Three-index conditions on a few orbitals: the H₆⁻ zigzag at 1.3 Å, (7e, 6o)

The 6 protons lie in order along a strip of equilateral triangles with the side 1.3 Å. H is the Coulomb Hamiltonian of 7 electrons in all 6 orbitals of STO-6G, taken as natural orbitals of the lowest ²Ag. This finite model is defined by its integrals in double precision, and its lower bounds say nothing about the continuum.

Orbitals (C2h labels; main atomic weights):
1 (ag): σ; H3/H4 1s 52%, H2/H5 1s 34%
2 (bu): σ; H1/H6 1s 59%, H2/H5 1s 32%
3 (bu): σ*; H2/H5 1s 53%, H3/H4 1s 39%
4 (ag): σ*; H1/H6 1s 86%, H3/H4 1s 10%
5 (ag): σ*; H2/H5 1s 62%, H3/H4 1s 38%
6 (bu): σ*; H3/H4 1s 52%, H1/H6 1s 33%

The determinant Φ with occupations |222100⟩ and unpaired spins up lies at −2.6234 hartree. E is H's lowest doublet eigenvalue, in millihartree (mEh) from there, and −E will be called the correlation energy. On which orbitals must T1 and T2′ be imposed to mend the DQG lower bound?

Energy bounds are rounded outwards (lower ones down, upper ones up). The gaps and percentages that follow come from the printed numbers.

⟨H⟩ is linear in the one- and two-electron density matrices (the moments), so its minimum under conditions that every state obeys is a lower bound, here certified in interval arithmetic. The minimizing moments are called the optimum. With annihilators a, occupations n = a†a and their total N, ⟨B†B⟩ ≥ 0 for any linear combination B of monomials aa (D), a†a† (Q) or a†a (G). For aaa (T1) or a†aa (T2), the three-electron terms cancel in ⟨B†B + BB†⟩ ≥ 0. T2′ is ⟨B†B + CC†⟩ ≥ 0, where C is of type a†aa and B adds single annihilators to it. With S_z = S = 1/2, the sum rules are ⟨X(N↑ − 4)⟩ = ⟨X(N↓ − 3)⟩ = ⟨XS₊⟩ = 0 for X = 1 or a†a.

Full CI (105 ²Ag functions) gives a state Ψ with the leading weights |222100⟩ 0.857, |220120⟩ 0.038, |212101⟩ 0.027, |121111⟩ 0.019, |221101⟩ 0.0088, |221011⟩ 0.0078 and occupations 1.966, 1.938, 1.848, 0.999, 0.143, 0.106. Ψ proves E ≤ −137.279 and is numerically exact, so a lower bound's gap to that is its own slack. DQG gives E ≥ −157.06 in 0.2 s, a gap of 19.781 mEh, or 14% of the correlation energy.

Restricted to k orbitals, T1 and T2′ are matrices with one row for each operator, or C(2k,3) + 2k C(2k,2) + 2k rows. The DQG optimum, with (uncertified) occupations 1.957, 1.919, 1.802, 1.022, 0.171, 0.129, violates them by over 10⁻⁵ on 0 of the 15 pairs, 9 of the 20 triples and 15 of the 15 quadruples of orbitals. An eigenvalue is the least value of a condition's mean square over B with coefficients of norm 1. Each line below adds the conditions on one of the most violated sets to DQG, or on all sets of a size at once, as separate matrices.
orbitals | rows | lowest eigenvalue | E ≥ | DQG gap closed
{2,3,6} | 116 | −0.0034 | −157.02 | 0.2%
{1,3,4} | 116 | −0.0031 | −156.99 | 0.4%
{3,5,6} | 116 | −0.0022 | −157.04 | 0.1%
{2,3,4,5} | 288 | −0.016 | −156.18 | 4.4%
{3,4,5,6} | 288 | −0.016 | −156.49 | 2.9%
{2,3,4,6} | 288 | −0.014 | −155.89 | 5.9%
{2,3,5,6} | 288 | −0.011 | −156.44 | 3.1%
all pairs | 480 | – | −157.06 | 0%
all triples | 2320 | – | −156.92 | 0.7%
all quadruples | 4320 | – | −154.16 | 15%

Now grow the best of those quadruples, 2 [σ] and 3, 4, 6 [σ*], by adding each time the orbital that exposes the lowest eigenvalue. The DQG optimum violates T1 on the set. Take B₁ = a₆↓a₄↓a₃↓ and B₂ = a₆↓a₄↓a₂↓ (braces are anticommutators).
rounded mean of | Ψ | DQG
{B₁†, B₁} = n₃↓n₄↓n₆↓ + (1−n₃↓)(1−n₄↓)(1−n₆↓) = 1 − n₃↓ − n₄↓ − n₆↓ + n₃↓n₄↓ + n₃↓n₆↓ + n₄↓n₆↓ | 0.0535 | 0.0444
{B₂†, B₂} = n₂↓n₄↓n₆↓ + (1−n₂↓)(1−n₄↓)(1−n₆↓) | 0.0064 | 0.0025
{B₁†, B₂} = [n₄↓n₆↓ − (1−n₄↓)(1−n₆↓)]a†₃↓a₂↓ = −(1 − n₄↓ − n₆↓)a†₃↓a₂↓ | −0.0140 | −0.0159
In the last column the cross term's size exceeds the Cauchy–Schwarz limit √(0.0444×0.0025) = 0.0105. For B = B₁ + 2B₂, ⟨B†B + BB†⟩ = 0.0444 + 4×0.0025 − 4×0.0159 = −0.0092, against 0.0231 in Ψ.
The DQG optimum violates T2′ on the set. Take B₁ = a†₃↑a₆↓a₄↓, B₂ = a†₂↑a₄↓a₃↓, B₃ = a†₃↑a₄↓a₂↓ and B₄ = a†₄↑a₃↓a₂↓, with {B₁†, B₄} = 0.
rounded mean of | Ψ | DQG
{B₁†, B₁} = (1−n₃↑)n₄↓n₆↓ + n₃↑(1−n₄↓)(1−n₆↓) = n₃↑ − n₃↑n₄↓ − n₃↑n₆↓ + n₄↓n₆↓ | 0.8812 | 0.8486
{B₂†, B₂} = (1−n₂↑)n₃↓n₄↓ + n₂↑(1−n₃↓)(1−n₄↓) | 0.0670 | 0.0611
{B₃†, B₃} = n₂↓(1−n₃↑)n₄↓ + (1−n₂↓)n₃↑(1−n₄↓) | 0.0121 | 0.0148
{B₄†, B₄} = n₂↓n₃↓(1−n₄↑) + (1−n₂↓)(1−n₃↓)n₄↑ | 0.0058 | 0.0026
{B₁†, B₂} = [n₄↓ + (1−n₄↓)]a†₂↑a†₆↓a₃↓a₃↑ = a†₂↑a†₆↓a₃↓a₃↑ | −0.0050 | −0.0042
{B₁†, B₃} = −[(1−n₃↑)n₄↓ − n₃↑(1−n₄↓)]a†₆↓a₂↓ = (n₃↑ − n₄↓)a†₆↓a₂↓ | 0.0659 | 0.0766
{B₂†, B₃} = −[n₄↓ + (1−n₄↓)]a†₃↑a†₃↓a₂↓a₂↑ = −a†₃↑a†₃↓a₂↓a₂↑ | −0.0137 | −0.0203
{B₂†, B₄} = [n₃↓ + (1−n₃↓)]a†₄↑a†₄↓a₂↓a₂↑ = a†₄↑a†₄↓a₂↓a₂↑ | −0.0015 | −0.0020
{B₃†, B₄} = −[n₂↓ + (1−n₂↓)]a†₄↑a†₄↓a₃↓a₃↑ = −a†₄↑a†₄↓a₃↓a₃↑ | 0.0003 | 0.0052
For B = B₁ − 2B₂ − 8B₃ + 7B₄, the last column gives ⟨B†B + BB†⟩ = 0.8486 + 4×0.0611 + 64×0.0148 + 49×0.0026 + 4×0.0042 − 16×0.0766 − 32×0.0203 + 28×0.0020 − 112×0.0052 = −0.2172, against 0.7434 in Ψ. With 288 rows on {2,3,4,6} (0.3 s), E ≥ −155.89: 5.9% of the DQG gap is closed.

Adding orbital 1 or 5 would expose an eigenvalue of −0.013 or −0.024, so 5 [σ*] is next. The previous optimum violates T1 on the enlarged set. Take B₁ = a₅↓a₃↓a₂↓ and B₂ = a₄↓a₃↓a₂↓.
rounded mean of | Ψ | optimum
{B₁†, B₁} = n₂↓n₃↓n₅↓ + (1−n₂↓)(1−n₃↓)(1−n₅↓) = 1 − n₂↓ − n₃↓ − n₅↓ + n₂↓n₃↓ + n₂↓n₅↓ + n₃↓n₅↓ | 0.009 | 0.004
{B₂†, B₂} = n₂↓n₃↓n₄↓ + (1−n₂↓)(1−n₃↓)(1−n₄↓) | 0.004 | 0.003
{B₁†, B₂} = [n₂↓n₃↓ − (1−n₂↓)(1−n₃↓)]a†₅↓a₄↓ = −(1 − n₂↓ − n₃↓)a†₅↓a₄↓ | 0.003 | 0.009
In the last column the cross term's size exceeds the Cauchy–Schwarz limit √(0.004×0.003) = 0.003. For B = B₁ − B₂, ⟨B†B + BB†⟩ = 0.004 + 0.003 − 2×0.009 = −0.011, against 0.007 in Ψ.
The previous optimum violates T2′ on the enlarged set. Take B₁ = a†₆↑a₅↓a₂↓, B₂ = a†₆↑a₅↓a₃↓ and B₃ = a†₄↑a₃↓a₂↓.
rounded mean of | Ψ | optimum
{B₁†, B₁} = n₂↓n₅↓(1−n₆↑) + (1−n₂↓)(1−n₅↓)n₆↑ = n₆↑ + n₂↓n₅↓ − n₂↓n₆↑ − n₅↓n₆↑ | 0.0698 | 0.0510
{B₂†, B₂} = n₃↓n₅↓(1−n₆↑) + (1−n₃↓)(1−n₅↓)n₆↑ | 0.0240 | 0.0225
{B₃†, B₃} = n₂↓n₃↓(1−n₄↑) + (1−n₂↓)(1−n₃↓)n₄↑ | 0.0058 | 0.0054
{B₁†, B₂} = [n₅↓(1−n₆↑) − (1−n₅↓)n₆↑]a†₂↓a₃↓ = (n₅↓ − n₆↑)a†₂↓a₃↓ | 0.0326 | 0.0319
{B₁†, B₃} = [n₂↓ + (1−n₂↓)]a†₄↑a†₅↓a₆↑a₃↓ = a†₄↑a†₅↓a₆↑a₃↓ | −0.0112 | −0.0170
{B₂†, B₃} = −[n₃↓ + (1−n₃↓)]a†₄↑a†₅↓a₆↑a₂↓ = −a†₄↑a†₅↓a₆↑a₂↓ | −0.0051 | −0.0054
For B = B₁ − B₂ + B₃, the last column gives ⟨B†B + BB†⟩ = 0.0510 + 0.0225 + 0.0054 − 2×0.0319 − 2×0.0170 + 2×0.0054 = −0.0081, against 0.0222 in Ψ. With 580 rows on {2,3,4,5,6} (0.9 s), E ≥ −150.83: 31% of the DQG gap is closed.

Orbital 1 [σ] comes last. The previous optimum violates T1 on the enlarged set. Take B₁ = a₆↓a₃↓a₁↓ and B₂ = a₄↓a₃↓a₂↓.
rounded mean of | Ψ | optimum
{B₁†, B₁} = n₁↓n₃↓n₆↓ + (1−n₁↓)(1−n₃↓)(1−n₆↓) = 1 − n₁↓ − n₃↓ − n₆↓ + n₁↓n₃↓ + n₁↓n₆↓ + n₃↓n₆↓ | 0.0110 | 0.0114
{B₂†, B₂} = n₂↓n₃↓n₄↓ + (1−n₂↓)(1−n₃↓)(1−n₄↓) | 0.0039 | 0.0023
{B₁†, B₂} = [n₃↓ + (1−n₃↓)]a†₁↓a†₆↓a₄↓a₂↓ = a†₁↓a†₆↓a₄↓a₂↓ | 0.0040 | 0.0075
In the last column the cross term's size exceeds the Cauchy–Schwarz limit √(0.0114×0.0023) = 0.0051. For B = B₁ − 2B₂, ⟨B†B + BB†⟩ = 0.0114 + 4×0.0023 − 4×0.0075 = −0.0094, against 0.0106 in Ψ.
The previous optimum violates T2′ on the enlarged set. Take B₁ = a†₁↑a₅↓a₄↓, B₂ = a†₃↑a₂↓a₁↓, B₃ = a†₁↑a₅↓a₁↓ and B₄ = a†₁↑a₃↓a₂↓, with {B₁†, B₂} = 0.
rounded mean of | Ψ | optimum
{B₁†, B₁} = (1−n₁↑)n₄↓n₅↓ + n₁↑(1−n₄↓)(1−n₅↓) = n₁↑ − n₁↑n₄↓ − n₁↑n₅↓ + n₄↓n₅↓ | 0.8896 | 0.8699
{B₂†, B₂} = n₁↓n₂↓(1−n₃↑) + (1−n₁↓)(1−n₂↓)n₃↑ | 0.0482 | 0.0557
{B₃†, B₃} = (1−n₁↑)n₁↓n₅↓ + n₁↑(1−n₁↓)(1−n₅↓) | 0.0120 | 0.0128
{B₄†, B₄} = (1−n₁↑)n₂↓n₃↓ + n₁↑(1−n₂↓)(1−n₃↓) | 0.0088 | 0.0073
{B₁†, B₃} = [(1−n₁↑)n₅↓ − n₁↑(1−n₅↓)]a†₄↓a₁↓ = −(n₁↑ − n₅↓)a†₄↓a₁↓ | 0.0075 | 0.0025
{B₁†, B₄} = [(1−n₁↑) + n₁↑]a†₄↓a†₅↓a₃↓a₂↓ = a†₄↓a†₅↓a₃↓a₂↓ | 0.0453 | 0.0541
{B₂†, B₃} = −[n₁↓ + (1−n₁↓)]a†₁↑a†₂↓a₅↓a₃↑ = −a†₁↑a†₂↓a₅↓a₃↑ | 0.0004 | −0.0040
{B₂†, B₄} = [n₂↓ + (1−n₂↓)]a†₁↑a†₁↓a₃↓a₃↑ = a†₁↑a†₁↓a₃↓a₃↑ | 0.0119 | 0.0140
{B₃†, B₄} = [(1−n₁↑) + n₁↑]a†₁↓a†₅↓a₃↓a₂↓ = a†₁↓a†₅↓a₃↓a₂↓ | 0.0019 | 0.0048
For B = B₁ + 3B₂ + 4B₃ − 11B₄, the last column gives ⟨B†B + BB†⟩ = 0.8699 + 9×0.0557 + 16×0.0128 + 121×0.0073 + 8×0.0025 − 22×0.0541 − 24×0.0040 − 66×0.0140 − 88×0.0048 = −0.1533, against 0.7006 in Ψ. With 1,024 rows on {1,2,3,4,5,6} (2.9 s), E ≥ −138.018: 96% of the DQG gap is closed, and 0.739 mEh (0.54% of the correlation energy) is left.

Leaving one orbital out loses part of the full gain, from DQG to T1 and T2′ on all orbitals:
orbital | occupation in Ψ | E ≥ | share of the full gain lost
1 [σ] | 1.966 | −150.83 | 67%
2 [σ] | 1.938 | −153.34 | 80%
3 [σ*] | 1.848 | −153.14 | 79%
4 [σ*] | 0.999 | −152.20 | 74%
5 [σ*] | 0.143 | −152.41 | 76%
6 [σ*] | 0.106 | −152.63 | 77%